How a Zeeman field on H polarizes the rest of GeH₃⁻

GeH₃⁻ has three equal bonds from Ge, spaced evenly about the z axis at the polar angle ∠HGez, one of them in the yz plane. It has Ge–H = 1.63 Å and ∠HGez = 56°. Ĥ is the Coulomb Hamiltonian of 8 electrons (28 more are frozen) in 7 orbitals: 7a₁² 5e⁴ 8a₁² of Hartree–Fock (RHF) in aug-cc-pVDZ, and the 3 virtual combinations closest to the STO-3G space. Its rounded integrals define a finite-basis problem, not the continuum one. Energies are in Eh, with totals counted from E(RHF) = −2077.050 Eh. The Fock levels are 7a₁ −0.461 (61% on Ge), 5e −0.205 (65% on H), 8a₁ −0.082 (83% on Ge), 6e 0.573 (66% on Ge) and 9a₁ 0.721 (55% on Ge). Percentages are uncertified weights of orbitals on sets of like atoms and, below, of vectors in excitations i → a of the RHF determinant (only the largest are listed).

ψ is the lowest of 260 ¹A′ states (in Cs), with energy E₀. Let O_b be the valence spin S_z on atom b, in Löwdin-orthogonalized projections of the valence STO-3G functions. Adding −εO_a to Ĥ, where a is one of the H atoms, changes ⟨O_b⟩ by εR_b to first order. Bound R_b, first when b is one of the H atoms, 2 bonds away. Bounds are rounded outwards. Widths are taken from the printed bounds; other table entries, intermediate steps and diagnostics use unrounded values.

As an exception, the self-response's ratio to the uncoupled one comes from the printed numbers. Its range is rounded outwards.

R_b = 2⟨f|K⁻¹|g⟩, where K = Ĥ − E₀, and f and g are O_aψ and O_bψ, both triplets. An untimed diagonalization, then verified, supplies ψ and the gap in K ⪰ Δ for each symmetry in which f has a part:
symmetry | states | lowest state | Δ | f consists of | ‖f‖ | ‖g‖ | ⟨f, g⟩
³A′ | 290 | 88% 8a₁ → 6e | 0.337 | 43% 5e → 6e and 26% 5e → 9a₁ | 0.3761 | 0.2677 | 0.0018

For any x and y, with residuals r = f − Kx and s = g − Ky, J = ⟨f, y⟩ + ⟨x, s⟩ is off by ⟨r|K⁻¹|s⟩. As ‖2K⁻¹ − 1/Δ‖ ≤ 1/Δ, R_b lies in 2J + (⟨r, s⟩ ± ‖r‖‖s‖)/Δ (Barnsley–Robinson). With x = y = 0 this is (0.001850 ± 0.3761×0.2677)/0.337 ≈ [−0.30, 0.31]. Taking x = f/ω, with f's mean excitation energy ω = 0.428, and y likewise, gives 0.0200 + (0.002082 ± 0.09204×0.07375)/0.337 ≈ [0.006, 0.047]. Later rows make J stationary in larger spaces: the span of O_cψ over all atoms c, or excitations of the determinant. Widths are relative to the uncertified R_b = 0.0240.
x and y | dimension | ms | 2J | centre shift | ± | R_b | relative width | R_a
x = y = 0 | 0 | 0.9 | 0 | 0.005 | 0.299 | [−0.30, 0.31] | 2540% | [0.00, 0.84]
x ∝ f, y ∝ g | 1 | 0.9 | 0.02 | 0.0062 | 0.0201 | [0.006, 0.047] | 171% | [0.660, 0.711]
span of all O_cψ | 2 | 1 | 0.02 | 0.0071 | 0.0203 | [0.006, 0.048] | 175% | [0.660, 0.712]
singles | 7 | 2 | 0.019 | 0.01 | 0.098 | [−0.07, 0.13] | 833% | [0.62, 0.90]
up to doubles | 47 | 2 | 0.019 | 0.011 | 0.093 | [−0.07, 0.13] | 833% | [0.63, 0.89]
up to triples | 155 | 2 | 0.0239 | 0.00029 | 0.00244 | [0.0217, 0.0267] | 21% | [0.6881, 0.6948]
up to quadruples | 251 | 4 | 0.02389 | 0.00034 | 0.0017 | [0.0225, 0.0260] | 15% | [0.6885, 0.6930]
up to quintuples | 287 | 5 | 0.0239697 | 0.0000003 | 0.0000011 | [0.023968, 0.023972] | 0.017% | [0.689079, 0.689083]

The 2 vectors made from the correlated ψ give an interval 4.8 times narrower than the 47 excitations of the determinant.

For all atoms, beside the uncertified sum over uncoupled RHF orbitals:
b | bonds from H | ⟨f, g⟩ | uncoupled | x ∝ f, y ∝ g | span of all O_cψ | up to quintuples | first of all the trial spaces to fix the sign
H | 0 | 0.1415 | 0.274 | [0.660, 0.711] | [0.660, 0.712] | [0.689079, 0.689083] | x ∝ f, y ∝ g
Ge | 1 | −0.1452 | −0.273 | [−0.80, −0.68] | [−0.80, −0.68] | [−0.737024, −0.737017] | x ∝ f, y ∝ g
H (×2) | 2 | 0.0018 | −0.0004 | [0.006, 0.047] | [0.006, 0.048] | [0.023968, 0.023972] | x ∝ f, y ∝ g

The signs provably alternate with the number of bonds. By the best bounds on R_a, the self-response is 2.51 to 2.52 times the uncoupled one.